A moment hierarchy for spins 5/2 on a polyhedron of 3 triangles, 6 quadrilaterals, 3 pentagons and 2 hexagons

All 18 sites have spin s = 5/2. H = Σ J Sᵢ·Sⱼ over 30 bonds:
J = 1 on the path 1–2–…–18, 1–6, 1–7, 2–13, 3–13, 4–17, 5–17, 7–10, 7–12, 8–17, 9–18, 11–14, 13–16, 15–18
It has 1.0×10¹⁴ states and 6 site symmetries. Enclose its ground-state energy E₀.

Bounds, including those in the coupled state's steps, are rounded outwards (lower ones down, upper ones up). Gaps and percentages come from the printed bounds.

Luttinger–Tisza. As a matrix, J + diag(μ) ⪰ 0 for μ = 2 on {1…6}, 3.5 on {7,13,17} and 3 on {8…12,14,15,16,18}. Then H + ½Σ μSᵢ² is a sum of squares, and E₀ ≥ −½Σ μ s(s+1) = −½(6×2×8.75 + 3×3.5×8.75 + 9×3×8.75) ≥ −216.57. With s² instead, unentangled states have ⟨H⟩ ≥ −154.69.

Or split H into solvable pieces and their symmetry images, and add up the minima. S(A) sums the spins on the sites A:
  S₈·S(7,9,17) ≥ −(5/2)×(15/2 + 1) = −21.25; likewise S₁₂·S(7,11,13) and S₁₆·S(13,15,17)
  S₁₀·S(7,9,11) ≥ −(5/2)×(15/2 + 1) = −21.25; likewise S₁₄·S(11,13,15) and S₁₈·S(9,15,17)
  0.5 S(1,6,7)² ≥ 0.5×(1/2)×(3/2) = 0.375; likewise S(2,3,13)² and S(4,5,17)²
  S₁·S₂ ≥ −(5/2)×(5/2 + 1) = −8.75; likewise S₃·S₄ and S₅·S₆
Subtract the squares' s(s+1) terms, 4.5×8.75 = 39.375. So E₀ ≥ −3×21.25 − 3×21.25 + 3×0.375 − 3×8.75 − 39.375 = −192. Luttinger–Tisza's optimum would make S₈·S(7,9,17) ≈ −26.2, below its minimum.

From above, couple spins of sizes a and b to c (a ⊗ b → c), step by step. In a coupled state Sᵢ acts as gᵢS(A) (projection theorem), with g = 1 at first. Joining A to B adds the energy K times the product S(A)·S(B), where K = Σ J gᵢgⱼ over the bonds between them:
  Align S(1,3,5) to 15/2: g = 1/3.
  Align S(2,4,6) to 15/2: g = 1/3.
  Align S(7,9,11) to 15/2: g = 1/3.
  Align S(8,16,18) to 15/2: g = 1/3.
  Align S(10,12,14) to 15/2: g = 1/3.
  Align S(13,15) to 5: g = 1/2.
  S(1,3,5) with S(2,4,6), 15/2 ⊗ 15/2 → 3: product (12 − 63.75 − 63.75)/2 = −57.75, K = 6×1×(1/3)×(1/3) = 2/3, energy −38.5; g scales by 1/2 and 1/2.
  S(1…6) with S(8,16,18), 3 ⊗ 15/2 → 21/2: product (120.75 − 12 − 63.75)/2 = 22.5, K = 0, energy 0; g scales by (12 + 22.5)/120.75 = 2/7 and 5/7.
  S(1…6,8,16,18) with S₁₇, 21/2 ⊗ 5/2 → 8: product (72 − 120.75 − 8.75)/2 = −28.75, K = 2×1×(1/21) + 3×1×(5/21) = 17/21, energy −1955/84; g scales by (120.75 − 28.75)/72 = 23/18 and −5/18.
  S(1…6,8,16,17,18) with S(10,12,14), 8 ⊗ 15/2 → 31/2: product (255.75 − 72 − 63.75)/2 = 60, K = 0, energy 0; g scales by (72 + 60)/255.75 = 16/31 and 15/31.
  S(1…6,8,10,12,14,16,17,18) with S(7,9,11), 31/2 ⊗ 15/2 → 8: product (72 − 255.75 − 63.75)/2 = −123.75, K = 2×1×(184/5859)×(1/3) + 3×1×(920/5859)×(1/3) + 6×1×(5/31)×(1/3) > 0.50054, energy < −61.94; g scales by (255.75 − 123.75)/72 = 11/6 and −5/6.
  S(1…12,14,16,17,18) with S(13,15), 8 ⊗ 5 → 3: product (12 − 72 − 30)/2 = −45, K = 2×1×(1012/17577)×(1/2) + 3×1×(55/186)×(1/2) + 3×1×(5060/17577)×(1/2) > 0.9329, energy < −41.98.
So E₀ ≤ −38.5 − 1955/84 − 61.94 − 41.98 < −165.69, with S = 3.

Matrix-product states of spin 3 keeping 10, 30, 100 and 300 multiplets (50 s) certify E₀ ≤ −167.76, −171.09, −171.70 and −171.74. From below, minimize ⟨H⟩ over moments that obey ⟨O†O⟩ ≥ 0 for O in a growing span of operators, and two commutator conditions that any ground state meets. Quadratics are Sᵢ·Sⱼ, Sᵢ×Sⱼ and the symmetric traceless tensors SᵢᵃSⱼᵇ (also with i = j). Gaps are relative to the best trial energy, −171.74:
  the identity and the 18 spins, which is Luttinger–Tisza with the best μ (32 moments, <0.1 s): E₀ ≥ −216.57, gap 26%
  + quadratics on the 30 bonds (357 moments, 0.2 s): E₀ ≥ −174.89, gap 1.8%
  + quadratics on 84 pairs within distance 2 (1456 moments, 2 s): E₀ ≥ −173.51, gap 1.0%
  + quadratics on all 153 pairs (2076 moments, 10 s): E₀ ≥ −172.78, gap 0.61%
  + ⟨[H, Sᵢ·Sⱼ×Sₖ]⟩ = 0 (2076 moments, 10 s): E₀ ≥ −172.73, gap 0.58%
  + ⟨[O†, [H, O]]⟩ ≥ 0 (2076 moments, 29 s): E₀ ≥ −172.62, gap 0.51%
So −9.590 ≤ E₀/18 ≤ −9.541. Entanglement gains at least −154.69 + 171.74 = 17.05, and the enclosure's width, 0.88, is 5.2% of that.

The quadratics gain 43.79 in reaching −172.78. That bound falls to −176.43 (8% of the gain lost) without Sᵢ·Sⱼ, falls to −203.72 (71% of the gain lost) without Sᵢ×Sⱼ and barely changes without the tensors.

Uncertified mean ⟨Sᵢ·Sⱼ⟩ in the last relaxation (trial state in brackets), for 45 of the 153 pairs:
  distance 1: −6.78 (−6.71) on 3 pairs like 1–2, −6.39 (−6.47) on 3 pairs like 1–6, −1.70 (−1.53) on 6 pairs like 1–7, −6.72 (−6.75) on 6 pairs like 7–8, −6.83 (−6.83) on 3 pairs like 7–10, −6.98 (−6.96) on 3 pairs like 8–9, −6.86 (−6.86) on 6 pairs like 9–10
  distance 2: 5.74 (5.80) on 6 pairs like 1–3
  distance 3: −5.14 (−5.22) on 3 pairs like 1–4
  distance 4: −1.06 (−1.11) on 6 pairs like 1–15
The pieces' gap of 12% arises as the trial state's unrounded correlations give S₈·S(7,9,17) ≈ −20.46 against −21.25, S₁₀·S(7,9,11) ≈ −20.55 against −21.25, 0.5 S(1,6,7)² ≈ 3.6 against 0.375 and S₁·S₂ ≈ −6.7 against −8.75.

With ⟨H⟩ at most the trial energy, quadratics and commutators certify that in any ground state ⟨Sᵢ·Sⱼ⟩, averaged over the 6 pairs like 1–7, is in [−2.47, −0.93], out of [−8.75, 6.25]. Likewise 3.2 ≤ S(S+1) ≤ 26.5, so the total spin is between 2 and 4.